Ground state of 6 logarithmic charges on the real line beside 1 fixed charge

6 classical unit charges move on the real line, with the pair energy −ln|x − x′|. Each also has the energy U(x) = x²/2 − 2x − 3 ln|x|, from a displaced harmonic trap and a charge 3 fixed at 0. Find the lowest energy E₀, and how many charges lie on each side of 0.

Bounds, including the cost of any other n, are rounded outwards (lower ones down, upper ones up). Gaps come from the printed bounds.

With the order fixed, and the number n of charges left of 0, every term is convex, so the energy lies above its tangent plane and a stationary point is that sector's minimum. Following Stieltjes, let y = Π(x − x_i). The force on x_i from the other mobile charges is y″/(2y′), and must equal U′ = x − 2 − 3/x. So xy″ + (−2x² + 4x + 6)y′ vanishes at all 6 zeros of y, and is a multiple of y. The leading power fixes the factor as −12x + λ, with λ still free.

Moving −12xy to the left leaves a tridiagonal eigenvalue problem for λ:
1 ↦ 12x
x ↦ 10x² + 4x + 6
x² ↦ 8x³ + 8x² + 14x
x³ ↦ 6x⁴ + 12x³ + 24x²
x⁴ ↦ 4x⁵ + 16x⁴ + 36x³
x⁵ ↦ 2x⁶ + 20x⁵ + 50x⁴
x⁶ ↦ 24x⁶ + 66x⁵
The leading minors of λ minus this matrix, by the three-term recursion, are
λ
λ² − 4λ − 72
λ³ − 12λ² − 180λ + 576
λ⁴ − 24λ³ − 228λ² + 3504λ + 6912
λ⁵ − 40λ⁴ − 60λ³ + 9744λ² − 10272λ − 235008
λ⁶ − 60λ⁵ + 540λ⁴ + 15744λ³ − 159552λ² − 730368λ + 3317760
λ⁷ − 84λ⁶ + 1848λ⁵ + 8064λ⁴ − 529488λ³ + 1812672λ² + 22202496λ − 48605184

The last has 7 real roots. Each gives a y with a different n, as isolating its zeros in interval arithmetic shows, so every sector is covered. Σx and E use the unrounded zeros.
λ | Σx | zeros | n | E, at least
−14.104 | 19.052 | 1.28, 2.022, 2.75, 3.495, 4.291, 5.214 | 0 | −28.194984
−6.21 | 15.105 | −1.36, 1.633, 2.453, 3.252, 4.087, 5.04 | 1 | −27.7935
2.043 | 10.979 | −1.751, −0.939, 2.044, 2.947, 3.841, 4.837 | 2 | −24.2021
10.834 | 6.583 | −2.056, −1.295, −0.691, 2.514, 3.524, 4.587 | 3 | −17.4435
20.239 | 1.881 | −2.319, −1.587, −1.009, −0.531, 3.066, 4.262 | 4 | −7.4028
30.273 | −3.137 | −2.558, −1.845, −1.281, −0.812, −0.423, 3.782 | 5 | 6.1193
40.926 | −8.463 | −2.779, −2.081, −1.526, −1.061, −0.67, −0.346 | 6 | 23.4275
Each sector attains its E, so −28.194984 ≤ E₀ ≤ −28.194983, with n = 0. Any other n costs at least 0.40 more. For n = 0, y ≈ x⁶ − 19.05x⁵ + 145.9x⁴ − 573.4x³ + 1214x² − 1308x + 556.4.

Cluster bounds, for comparison. Averaging over all subsets of m charges, E is 30/(m(m − 1)) times the mean energy of a subset in the weaker field tU, with t = (m − 1)/5. The same equation gives a subset's minimum. The last column is the gap per pair, relative to the unit coupling.
m | t | best positions | minimum | factor | lower bound | gap
2 | 1/5 | 1.809, 4.514 | −2.41941 | 15 | −36.292 | 54%
3 | 2/5 | 1.558, 3.115, 4.836 | −6.46347 | 5 | −32.318 | 27%
4 | 3/5 | 1.425, 2.547, 3.705, 5.013 | −12.12962 | 5/2 | −30.325 | 14%
5 | 4/5 | 1.34, 2.229, 3.118, 4.055, 5.13 | −19.38127 | 3/2 | −29.072 | 5.8%